H₄³⁺ as an irregular cluster: a lower bound from the local energy of a combination of Slater functions

An electron moves around these fixed nuclei, with positions (x, y, z) in bohr:
  1: charge 1 at (−1.1, −0.8, 0.1)
  2: charge 1 at (−0.9, 0.5, −0.2)
  3: charge 1 at (0.5, 0.7, 0.2)
  4: charge 1 at (1.5, −0.5, −0.1)
E is the ground-state energy. In atomic units, without the constant repulsion between the nuclei, H = −∇²/2 + V, where V is the sum over the nuclei of −(charge)/(distance from the nucleus). Write Δ for ∇².
A variational calculation with many Gaussians gives E ≈ −2.4413 (computed). The task is to prove a lower bound without a basis set.

Terms that are alike share a coefficient, and are written as sums:
  Σ is over all the nuclei
  Σ_A is over nucleus 1
  Σ_B is over nucleus 2
  Σ_K is over the pair (1, 2), 1.3 apart
  Σ_L is over the pair (2, 3), 1.5 apart
  Σ_M is over the pair (3, 4), 1.6 apart
  Σ_N is over the pair (1, 4), 2.6 apart
Inside a sum, a is the electron's distance from the first nucleus and b from the second. So |∇a| = 1 and Δa = 2/a, and c = ∇a·∇b is the cosine of the angle between the directions to the two nuclei. Also r² = x² + y² + z².

For a positive function P, which may have cusps but no kink across a surface, the local energy of φ = P is
  W = Hφ/φ = V − ΔP/(2P).
For any state ψ, integration by parts gives ⟨ψ|H − W|ψ⟩ = ∫|∇ψ − ψ∇φ/φ|²/2 ≥ 0, so E ≥ inf W (Barta's inequality). If P is a linear combination of fixed functions, W ≥ a given bound is one linear constraint on the coefficients for each point, so the best bound comes from linear programs, and needs no integrals. Only a few constraints are active. Adding a multiple of f to P changes W at the rate ((V − W)f − Δf/2)/P. The sum of these rates, weighted by the active constraints' Lagrange multipliers, is the rate at which the best bound starts to change, so it gives the coefficient's sign. The exception is an f that outgrows P far away, as a negative coefficient would then make P negative. Limits are for ε → 0⁺. Where W diverges, the constraint is that its leading coefficient is not negative, and the rates are those of that coefficient. The rates use the printed coefficients. Multipliers and optimized values are only computed. The multipliers add up to 1, apart from those where W diverges, and negligible ones are left out. “Proved” means that P > 0 and W ≥ the bound were verified for all configurations by interval arithmetic on boxes, with 1/r as a coordinate far away, and with each pole bounded through its coefficient. Proved bounds are rounded down, and the gaps and their percentages come from the bounds and E as printed.

Far away, W tends to −k²/2 if P falls off as exp(−kr), so the bound can only approach E if k ≤ √(−2E) ≈ 2.21. Start with equal orbitals on all the nuclei, P = Σ(exp(−2a)). At a nucleus, W has a pole with coefficient 2/P minus the charge. For one nucleus of each kind:
  nucleus 1: P ≈ 1.085, coefficient 0.843
  nucleus 2: P ≈ 1.126, coefficient 0.776
  nucleus 3: P ≈ 1.107, coefficient 0.807
  nucleus 4: P ≈ 1.052, coefficient 0.901
No pole is negative, and E ≥ −3.57 is proved, which leaves a gap of 1.1 to the computed E. W is lowest at (−0.1, −0.1, 0), 1.0 from nuclei 2 and 3, which is constraint (1).

Each new term comes from a scan of simple ones, with exponents and constants sized from the variational calculation. Every candidate in turn is added, with all the coefficients roughly optimized, and is set aside if that fails or makes them very large. One of the rest is picked by how close its bound comes to the computed E, with a penalty for a long formula. The other candidates shown are sampled afterwards, favouring those that gain, but leaving out any that beat it or nearly tie. Pairs of the candidates shown are tried too, though some may be skipped. A pair is kept only if it looks clearly better than those tried that include the term picked and have no tiny coefficient. The search also tries dropping a term that it added earlier. These tries are reported only when they are adopted.

Round 1. About 160 candidates are tried for a term βf, including these:
  f = Σ_L(ab exp(−a − b)), Δf = Σ_L((2a/b + 2b/a − 4a − 4b + 2c + 2ab − 2ac − 2bc + 2abc) exp(−a − b)). It outgrows P far away, so β ≥ 0.
  f = Σ_M(exp(−a − 2b)), Δf = Σ_M((−2/a − 4/b + 5 + 4c) exp(−a − 2b)).
  f = exp(−3√(3 + r²)), Δf = (9r²/(3 + r²) + 3r²/((3 + r²)√(3 + r²)) − 9/√(3 + r²)) exp(−3√(3 + r²)).
  f = Σ_L(ab exp(−1.5a − 1.5b)), Δf = Σ_L((2a/b + 2b/a − 6a − 6b + 2c + 4.5ab − 3ac − 3bc + 4.5abc) exp(−1.5a − 1.5b)).
With all the coefficients optimized again:
  f | rate at (1) | best β | bound
  Σ_L(ab exp(−a − b)) | 0.42 | 1.4 | −3.30
  Σ_M(exp(−a − 2b)) | −0.030 | −0.65 | −3.55
  exp(−3√(3 + r²)) | 0.039 | 76 | −3.08
  Σ_L(ab exp(−1.5a − 1.5b)) | 0.24 | 4.5 | −3.10
Keep exp(−3√(3 + r²)), so that P = Σ(exp(−2a)) + β exp(−3√(3 + r²)).
With β = 80, E ≥ −3.09 is proved, which leaves a gap of 0.65.
At the optimum, the active constraint is:
  (1) (−1.03, −0.13, −0.02), 0.67 from nucleus 2: multiplier 1

Round 2. About 160 candidates are tried for a term γf, including these:
  f = Σ_L(ab exp(−a − b)). It outgrows P far away, so γ ≥ 0.
  f = Σ_K(exp(−2a − b)), Δf = Σ_K((−4/a − 2/b + 5 + 4c) exp(−2a − b)).
  f = y² exp(−2√(1 + r²))/(1 + r²), Δf = (2/(1 + r²) − 14y²/((1 + r²)√(1 + r²)) − 14y²/(1 + r²)² + 4r²y²/(1 + r²)² + 10r²y²/((1 + r²)²√(1 + r²)) + 8r²y²/(1 + r²)³) exp(−2√(1 + r²)).
  f = Σ_K(exp(−a − b)), Δf = Σ_K((−2/a − 2/b + 2 + 2c) exp(−a − b)).
  f = Σ_K((a − b)² exp(−a − b)), Δf = Σ_K((4(a − b)/a − 2(a − b)²/a − 4(a − b)/b − 2(a − b)²/b + 4(1 − c) + 2(1 + c)(a − b)²) exp(−a − b)).
With all the coefficients optimized again:
  f | rate at (1) | best γ | bound
  Σ_L(ab exp(−a − b)) | −0.020 | no gain (meaning under about 1% of what is left to gain)
  Σ_K(exp(−2a − b)) | 0.54 | 0.33 | −2.93
  y² exp(−2√(1 + r²))/(1 + r²) | −0.034 | −1.2 | −3.04
  Σ_K(exp(−a − b)) | 0.74 | 0.22 | −2.93
  Σ_K((a − b)² exp(−a − b)) | −1.4 | −0.46 | −2.92
Keep Σ_K((a − b)² exp(−a − b)), so that P = Σ(exp(−2a)) + β exp(−3√(3 + r²)) + γ Σ_K((a − b)² exp(−a − b)).
With γ = −0.4 and β = 80, E ≥ −2.93 is proved, which leaves a gap of 0.49.

Round 3. So far k = 2. Try other values in P = Σ(exp(−ka)) + β exp(−3√(3 + r²)) + γ Σ_K((a − b)² exp(−0.5ka − 0.5kb)), optimizing the coefficients for each:
  k = 1.5: −2.993
  k = 1.7: −2.869
  k = 1.9: −2.875
  k = 2: −2.924
  k = 2.2: −3.122
Keep k = 1.7, so that P = Σ(exp(−1.7a)) + β exp(−3√(3 + r²)) + γ Σ_K((a − b)² exp(−0.85a − 0.85b)).
With γ = −0.11 and β = 70, E ≥ −2.88 is proved, which leaves a gap of 0.44.
At the optimum, the active constraints are:
  (1) (−0.52, 0.47, −0.03), 0.42 from nucleus 2: multiplier 0.75
  (2) (−0.9, −0.1, 0), 0.63 from nucleus 2: multiplier 0.25

Round 4. About 160 candidates are tried for a term δf, including these:
  f = Σ_A(a exp(−1.7a)), Δf = Σ_A((2/a − 6.8 + 2.89a) exp(−1.7a)). It outgrows P far away, so δ ≥ 0.
  f = Σ_N((a + b)² exp(−0.85a − 0.85b)), Δf = Σ_N((4(a + b)/a − 1.7(a + b)²/a + 4(a + b)/b − 1.7(a + b)²/b + 4(1 + c) − 6.8(1 + c)(a + b) + 1.445(1 + c)(a + b)²) exp(−0.85a − 0.85b)). It outgrows P far away, so δ ≥ 0.
  f = Σ_L(exp(−0.85a − 0.85b)), Δf = Σ_L((−1.7/a − 1.7/b + 1.445(1 + c)) exp(−0.85a − 0.85b)).
  f = Σ_L(exp(−0.85a − 1.7b)), Δf = Σ_L((−1.7/a − 3.4/b + 0.7225(5 + 4c)) exp(−0.85a − 1.7b)).
  f = Σ_N((a − b) exp(−1.7a)), Δf = Σ_N((2/a − 3.4(a − b)/a − 2/b + 3.4(c − 1) + 2.89(a − b)) exp(−1.7a)).
  f = z² exp(−1.7√(1 + r²))/(1 + r²), Δf = (2/(1 + r²) − 11.9z²/((1 + r²)√(1 + r²)) − 14z²/(1 + r²)² + 2.89r²z²/(1 + r²)² + 8.5r²z²/((1 + r²)²√(1 + r²)) + 8r²z²/(1 + r²)³) exp(−1.7√(1 + r²)).
With all the coefficients optimized again:
  f | rates at (1), (2) | weighted sum | best δ | bound
  Σ_A(a exp(−1.7a)) | −0.15, 0.052 | −0.10 | no gain
  Σ_N((a + b)² exp(−0.85a − 0.85b)) | −0.72, −0.44 | −0.65 | no gain
  Σ_L(exp(−0.85a − 0.85b)) | 0.33, −0.044 | 0.24 | 0.23 | −2.83
  Σ_L(exp(−0.85a − 1.7b)) | 0.18, −0.046 | 0.12 | 0.31 | −2.84
  Σ_N((a − b) exp(−1.7a)) | 0.27, 0.43 | 0.31 | 0.10 | −2.84
  z² exp(−1.7√(1 + r²))/(1 + r²) | −0.083, −0.061 | −0.078 | −0.87 | −2.80
Keep z² exp(−1.7√(1 + r²))/(1 + r²), so that P = Σ(exp(−1.7a)) + β exp(−3√(3 + r²)) + γ Σ_K((a − b)² exp(−0.85a − 0.85b)) + δz² exp(−1.7√(1 + r²))/(1 + r²).
With δ = −0.9, γ = −0.12 and β = 70, E ≥ −2.82 is proved, which leaves a gap of 0.38.
At the optimum, the active constraints are:
  (1) (−0.51, 0.51, −0.05), 0.42 from nucleus 2: multiplier 0.62
  (2) (−0.95, −0.06, −0.02), 0.59 from nucleus 2: multiplier 0.21
  (3) (0.1, −0.1, −1.7), 1.9 from nucleus 2: multiplier 0.17

Round 5. About 160 candidates are tried for a term ηf, including these:
  f = y exp(−3√(1 + r²)), Δf = (9r²y/(1 + r²) + 3r²y/((1 + r²)√(1 + r²)) − 15y/√(1 + r²)) exp(−3√(1 + r²)).
  f = Σ_B(a³ exp(−1.7a)), Δf = Σ_B((12a − 13.6a² + 2.89a³) exp(−1.7a)). It outgrows P far away, so η ≥ 0.
  f = Σ_K((a² − b²) exp(−3a)), Δf = Σ_K((−18a + 6b²/a + 9a² − 9b² + 12bc) exp(−3a)).
  f = Σ_L(ab exp(−0.85a − 0.85b)), Δf = Σ_L((2a/b + 2b/a − 1.7a(2 + c) − 1.7b(2 + c) + 2c + 1.445ab(1 + c)) exp(−0.85a − 0.85b)). It outgrows P far away, so η ≥ 0.
With all the coefficients optimized again:
  f | rates at (1), (2), (3) | weighted sum | best η | bound
  y exp(−3√(1 + r²)) | 0.031, −0.0017, −0.0015 | 0.019 | 4.2 | −2.77
  Σ_B(a³ exp(−1.7a)) | −0.77, −0.70, 2.7 | −0.17 | no gain
  Σ_K((a² − b²) exp(−3a)) | −0.0011, 0.86, 0.0072 | 0.18 | 0.11 | −2.79
  Σ_L(ab exp(−0.85a − 0.85b)) | −0.407, −0.187, 1.25 | −0.079 | no gain
Keep y exp(−3√(1 + r²)), so that P = Σ(exp(−1.7a)) + β exp(−3√(3 + r²)) + γ Σ_K((a − b)² exp(−0.85a − 0.85b)) + δz² exp(−1.7√(1 + r²))/(1 + r²) + ηy exp(−3√(1 + r²)).
With η = 4, δ = −0.7, γ = −0.16 and β = 70, E ≥ −2.78 is proved, which leaves a gap of 0.34.

Round 6. About 150 candidates are tried for a term ζf, including these:
  f = Σ_L(ab exp(−0.85a − 0.85b)). It outgrows P far away, so ζ ≥ 0.
  f = x² exp(−3√(1 + r²)), Δf = (2 + 9r²x²/(1 + r²) + 3r²x²/((1 + r²)√(1 + r²)) − 21x²/√(1 + r²)) exp(−3√(1 + r²)).
  f = x² exp(−3√(3 + r²)), Δf = (2 + 9r²x²/(3 + r²) + 3r²x²/((3 + r²)√(3 + r²)) − 21x²/√(3 + r²)) exp(−3√(3 + r²)).
  f = Σ_K(exp(−0.85a − 0.85b)/(a + b)), Δf = Σ_K((−1.7/(a(a + b)) − 1.7/(b(a + b)) + 1.445(1 + c)/(a + b) − 2/(a(a + b)²) − 2/(b(a + b)²) + 3.4(1 + c)/(a + b)² + 4(1 + c)/(a + b)³) exp(−0.85a − 0.85b)).
  f = Σ_K(exp(−0.85a − 0.85b)), Δf = Σ_K((−1.7/a − 1.7/b + 1.445(1 + c)) exp(−0.85a − 0.85b)).
With all the coefficients optimized again:
  f | best ζ | bound
  Σ_L(ab exp(−0.85a − 0.85b)) | no gain
  x² exp(−3√(1 + r²)) | 4.8 | −2.73
  x² exp(−3√(3 + r²)) | 2.7 | −2.76
  Σ_K(exp(−0.85a − 0.85b)/(a + b)) | 0.11 | −2.76
  Σ_K(exp(−0.85a − 0.85b)) | no gain
Keep x² exp(−3√(1 + r²)), so that P = Σ(exp(−1.7a)) + β exp(−3√(3 + r²)) + γ Σ_K((a − b)² exp(−0.85a − 0.85b)) + δz² exp(−1.7√(1 + r²))/(1 + r²) + ηy exp(−3√(1 + r²)) + ζx² exp(−3√(1 + r²)).
With ζ = 5, η = 3, δ = −0.3, γ = −0.07 and β = 82, E ≥ −2.74 is proved, which leaves a gap of 0.30.
At the optimum, the active constraints are:
  (1) (−0.61, 0.44, −0.1), 0.31 from nucleus 2: multiplier 0.36
  (2) (0, −0.6, 1.3), 1.6 from nucleus 1: multiplier 0.19
  (3) (−1.04, −0.17, −0.05), 0.65 from nucleus 1: multiplier 0.19
  (4) (−0.3, 0.8, 0), 0.70 from nucleus 2: multiplier 0.17
  (5) (0, −0.9, 0.2), 1.1 from nucleus 1: multiplier 0.09

Round 7. About 150 candidates are tried for a term κf, including these:
  f = Σ_M(exp(−1.7b)/(3 + a)), Δf = Σ_M((−3.4/(b(3 + a)) + 2.89/(3 + a) − 2/(a(3 + a)²) + 3.4c/(3 + a)² + 2/(3 + a)³) exp(−1.7b)).
  f = Σ_M((a² − b²) exp(−3a)), Δf = Σ_M((−18a + 6b²/a + 9a² − 9b² + 12bc) exp(−3a)).
  f = Σ_N(exp(−1.5a − 1.5b)), Δf = Σ_N((−3/a − 3/b + 4.5 + 4.5c) exp(−1.5a − 1.5b)).
  f = Σ_L(exp(−1.36a − 0.34b)), Δf = Σ_L((−2.72/a − 0.68/b + 0.1156(17 + 8c)) exp(−1.36a − 0.34b)).
  f = Σ_L(exp(−1.7a − 0.85b)), Δf = Σ_L((−3.4/a − 1.7/b + 0.7225(5 + 4c)) exp(−1.7a − 0.85b)).
  f = Σ_L((b − a) exp(−1.7b)), Δf = Σ_L((−2/a + 2/b − 3.4(b − a)/b + 3.4(c − 1) + 2.89(b − a)) exp(−1.7b)).
  f = Σ_K(exp(−0.85a − 0.85b)/(a + b)).
With all the coefficients optimized again:
  f | rates at (1), (2), (3), (4), (5) | weighted sum | best κ | bound
  Σ_M(exp(−1.7b)/(3 + a)) | −0.013, −0.0054, −0.0062, −0.011, −0.013 | −0.0099 | −1.1 | −2.715
  Σ_M((a² − b²) exp(−3a)) | 0.34, 0.095, 0.060, 0.13, 0.054 | 0.18 | 0.033 | −2.721
  Σ_N(exp(−1.5a − 1.5b)) | −0.0108, −0.000703, −0.00520, −0.00535, 0.0724 | 0.00060 | no gain
  Σ_L(exp(−1.36a − 0.34b)) | 0.59, 0.014, −0.071, 0.27, −0.028 | 0.24 | 0.36 | −2.668
  Σ_L(exp(−1.7a − 0.85b)) | 0.58, −0.026, −0.068, 0.32, −0.031 | 0.24 | 0.72 | −2.648
  Σ_L((b − a) exp(−1.7b)) | 0.39, 0.074, −0.015, 0.88, 0.073 | 0.31 | 0.13 | −2.691
  Σ_K(exp(−0.85a − 0.85b)/(a + b)) | 0.060, −0.025, 0.87, −0.077, −0.047 | 0.16 | 0.50 | −2.695
Keep Σ_L(exp(−1.7a − 0.85b)), so that P = Σ(exp(−1.7a)) + β exp(−3√(3 + r²)) + γ Σ_K((a − b)² exp(−0.85a − 0.85b)) + δz² exp(−1.7√(1 + r²))/(1 + r²) + ηy exp(−3√(1 + r²)) + ζx² exp(−3√(1 + r²)) + κ Σ_L(exp(−1.7a − 0.85b)).
With κ = 0.7, ζ = 4, η = 1, δ = −0.1, γ = −0.3 and β = 80, E ≥ −2.66 is proved, which leaves a gap of 0.22.

In all, P = Σ(exp(−1.7a)) + 80 exp(−3√(3 + r²)) − 0.3 Σ_K((a − b)² exp(−0.85a − 0.85b)) − 0.1z² exp(−1.7√(1 + r²))/(1 + r²) + y exp(−3√(1 + r²)) + 4x² exp(−3√(1 + r²)) + 0.7 Σ_L(exp(−1.7a − 0.85b))
gives E ≥ −2.66. The gap is 9.0% of the binding energy, −E.